Lowest level of an undecomino with free and hard walls

A B C · ·
D E F G H
I J K · ·

In the union of these 11 unit squares, a particle has the energy ∫|∇ψ|² + ∮αψ², so that ∂ψ/∂n + αψ = 0 on the boundary. Here α = ∞ (hard, ψ = 0) along the top of ABC and the top of GH; and α = 0 (free, or Neumann) on every other wall. Bound the lowest eigenvalue λ, in the continuum. Then bound the probabilities of some well-occupied squares.

Bounds, including those on probabilities, are rounded outwards (lower ones down, upper ones up). Gaps and the probabilities' ranges come from the printed bounds.

Along a straight run of squares, the energy per unit probability is at least the lowest level of an interval with the same length and end coefficients.

direction | runs | length | α at the ends | level ≥
along x | ABC, IJK | 3 | 0, 0 | 0
along x | DEFGH | 5 | 0, 0 | 0
along y | ADI, BEJ, CFK | 3 | 0, ∞ | 0.274
along y | G, H | 1 | 0, ∞ | 2.467

No square's two runs are cheaper than A's, so slicing gives λ ≥ 0.274.

From above, try a piecewise bilinear ψ with these corner values:

 0  0  0  0  ·  ·
10  9  7  0  0  0
17 16 13  9  1  0
20 19 16 15  ·  ·

Summed over A to K, ∫|∇ψ|² = (544 + 394 + 196 + 300 + 292 + 528 + 310 + 4 + 60 + 108 + 168)/6 = 484 and ∫ψ² = (1084 + 772 + 196 + 6234 + 4702 + 2154 + 364 + 4 + 11694 + 9270 + 6402)/36 = 1191. So λ ≤ 484/1191 ≤ 0.4064.

Hersch's method gives each shared edge its own number p, and adds p∫ψ² over that edge to the energy on one side and −p∫ψ² on the other, which changes nothing in total. Each square then separates into intervals with these Robin coefficients at their ends (α at walls), and λ is at least the lowest square's level. The table gives each interval's two coefficients and its ground state, with rounded constants and coordinates measured within the square, and adds up the exact levels, each rounded down.

square | x ends: ground state | y ends: ground state | level ≥
A | (0, 0.09): cos(0.296x) | (−0.91, ∞): sin(0.515(1−y)) | 0.087 + 0.265 = 0.352
B | (−0.09, 0.36): cos(0.467x + 0.19) | (−0.95, ∞): sin(0.385(1−y)) | 0.217 + 0.148 = 0.365
C | (−0.36, 0): cosh(0.638(1−x)) | (−0.73, ∞): sin(0.876(1−y)) | −0.408 + 0.767 = 0.359
D | (0, 0.09): cos(0.296x) | (−0.31, 0.91): sin(0.514(1−y) + 0.51) | 0.087 + 0.264 = 0.351
E | (−0.09, 0.19): cos(0.283x + 0.31) | (−0.32, 0.95): sin(0.518(1−y) + 0.50) | 0.080 + 0.268 = 0.348
F | (−0.19, 1.44): sin(0.824(1−x) + 0.52) | (−0.62, 0.73): sinh(0.575(1−y) + 1.1) | 0.679 − 0.331 = 0.348
G | (−1.44, 1.3): cosh(1.45(1−x) + 1.5) | (0, ∞): cos(πy/2) | −2.099 + 2.467 = 0.368
H | (−1.3, 0): cosh(1.45(1−x)) | (0, ∞): cos(πy/2) | −2.106 + 2.467 = 0.361
I | (0, 0.07): cos(0.262x) | (0, 0.31): cos(0.530y) | 0.068 + 0.280 = 0.348
J | (−0.07, 0.15): cos(0.260x + 0.26) | (0, 0.32): cos(0.537y) | 0.067 + 0.288 = 0.355
K | (−0.15, 0): cosh(0.397(1−x)) | (0, 0.62): cos(0.715y) | −0.158 + 0.510 = 0.352

Hence λ ≥ 0.348, set by E, F and I. Subdividing tightens this. Each row below uses the optimal p on its grid for the lower bound, and Rayleigh–Ritz with piecewise biquadratic functions for the upper one. Graded parts grow as 1:3:5:… from both ends.

parts per side | numbers p | functions | lower | upper | gap/upper | time
1 | 14 | 49 | 0.352 | 0.380 | 7.4% | 8 ms
2 equal | 72 | 187 | 0.357 | 0.375 | 4.8% | 20 ms
4 graded | 320 | 727 | 0.3640 | 0.3716 | 2.0% | 40 ms
8 graded | 1344 | 2863 | 0.3671 | 0.3703 | 0.86% | 0.1 s
16 graded | 5504 | 11359 | 0.3685 | 0.3699 | 0.38% | 0.6 s

Add a potential ±v where the ground state has probability P. As a trial state it gives λ(±v) ≤ λ ± vP, so with λ ≤ 0.3699, Hersch's lower bounds on λ(+v) and λ(−v) confine P.

place | v | λ(+v) ≥ | λ(−v) ≥ | proved range of P | best trial state
I | 0.2 | 0.4164 | 0.3135 | 23.2% to 28.2% | 25.8%
J | 0.2 | 0.4102 | 0.3236 | 20.1% to 23.2% | 21.7%
K | 0.2 | 0.3979 | 0.3332 | 14.0% to 18.4% | 16.0%
D | 0.2 | 0.3945 | 0.3392 | 12.3% to 15.4% | 13.9%